A wire network of four cells at flux 1/5 per square

· · · 1
2 2 3 3
4 · · ·

Equal digits mark the unit squares of one cell, and thin wires follow the cells' outlines. With f = 1/5 flux quanta per square, bound the lowest eigenvalue λ of (−i d/ds − a)², where a is the vector potential along a wire and junctions are Kirchhoff. In a superconductor, λ sets the Little–Parks shift of Tc.

Bounds are rounded outwards (lower ones down, upper ones up). Percentages come from the printed bounds.

From the picture's lower left corner, the junctions are at A(2, 2), B(3, 2), C(4, 2), D(0, 1), E(1, 1), F(2, 1). A ring of length P whose flux is δ from an integer costs at least (2πδ/P)². Share out each wire's kinetic energy among rings:

cells enclosed | wires | P | flux | level | share | share×level ≥
1 | BC BC′ | 4 | 1/5 | π²/100 | 1/2 | 0.0493
2 | AD AF DE EF | 6 | 2/5 | 4π²/225 | 1/4 | 0.0438
3 | AB AF BC CF | 6 | 2/5 | 4π²/225 | 1/4 | 0.0438
4 | DE DE′ | 4 | 1/5 | π²/100 | 1/2 | 0.0493
1, 3 | AB AF BC′ CF | 8 | 3/5 | π²/100 | 1/4 | 0.0246
2, 3 | AB AD BC CF DE EF | 10 | 4/5 | π²/625 | 1/4 | 0.0039
2, 4 | AD AF DE′ EF | 8 | 3/5 | π²/100 | 1/4 | 0.0246
1, 2, 3, 4 | AB AD BC′ CF DE′ EF | 14 | 6/5 | π²/1225 | 1/4 | 0.0020

No wire's shares may exceed 1 in all, and each wire collects share×level from every ring through it. The phase θ is for later.

wire | cells beside it | ℓ | θ = 2πf∫x dy | share used | cost per probability
AB | 3 | 1 | 0 | 1 | 0.0438 + 0.0246 + 0.0039 + 0.0020 = 0.0743
AD | 2 | 3 | 0 | 1 | 0.0438 + 0.0039 + 0.0246 + 0.0020 = 0.0743
AF | 2, 3 | 1 | −4π/5 | 1 | 0.0438 + 0.0438 + 0.0246 + 0.0246 = 0.1368
BC | 1, 3 | 1 | 0 | 1 | 0.0493 + 0.0438 + 0.0039 = 0.0970
BC′ | 1 | 3 | −2π/5 | 1 | 0.0493 + 0.0246 + 0.0020 = 0.0759
CF | 3 | 3 | −8π/5 | 1 | 0.0438 + 0.0246 + 0.0039 + 0.0020 = 0.0743
DE | 2, 4 | 1 | 0 | 1 | 0.0438 + 0.0493 + 0.0039 = 0.0970
DE′ | 4 | 3 | 2π/5 | 1 | 0.0493 + 0.0246 + 0.0020 = 0.0759
EF | 2 | 1 | 0 | 1 | 0.0438 + 0.0039 + 0.0246 + 0.0020 = 0.0743

The cheapest wire bounds the whole, so λ ≥ 0.0743, set by AB, AD, CF and EF. From above, London's trial state has constant modulus. If its phase winds (0, 0, 1, 0) times around the cells, its loop currents 2πj obey Kirchhoff's equations, with lengths as resistances and winding − flux as the source:

4j₁ − j₃ = −1/5
6j₂ − j₃ − j₄ = −2/5
−j₁ − j₂ + 6j₃ = 1 − 2/5
−j₂ + 4j₄ = −1/5

Thus j ≈ (−0.02885, −0.06355, 0.08460, −0.06589), and Σj×(right side) ≈ 0.09513. Times 4π², over the total length 17, this gives λ ≤ 0.2210. The windings (0, 0, 0, 0) give the next-lowest value, 0.2445.

Solving on each wire gives an exact count. The levels below k² number Σ⌊kℓ/π⌋ plus the negative pivots of the Hermitian matrix with diagonal Σ cot kℓ and off-diagonals −Σexp(iθ)/sin kℓ.

Here every kℓ is below π, so only the pivots count.

k | pivots, A to F | count
0.4197 | 4.80, 3.55, 0.430, 2.11, 0.674, 0.011 | 0
0.4198 | 4.80, 3.55, 0.429, 2.11, 0.669, −0.0027 | 1

The count gives 0.176148 ≤ λ ≤ 0.176233. The rings reach 42% of that upper bound, and London's exceeds it by 25%.

The three methods at this and other fields:

flux f | rings' bound, best shares | λ | London's bound | windings
1/12 | 0.0297 | 0.0422 to 0.0423 | 0.0425 | (0, 0, 0, 0)
1/6 | 0.0772 | 0.164 to 0.165 | 0.170 | (0, 0, 0, 0)
1/5 | 0.0787 | 0.176148 to 0.176233 | 0.221 | (0, 0, 1, 0)
1/4 | 0.116 | 0.209 to 0.210 | 0.249 | (0, 0, 1, 0)
1/3 | 0.0761 | 0.177 to 0.178 | 0.191 | (0, 1, 1, 0)
5/12 | 0.0385 | 0.158 to 0.159 | 0.206 | (0, 1, 1, 0)
1/2 | 0.111 | 0.162 to 0.163 | 0.302 | (0, 1, 1, 1)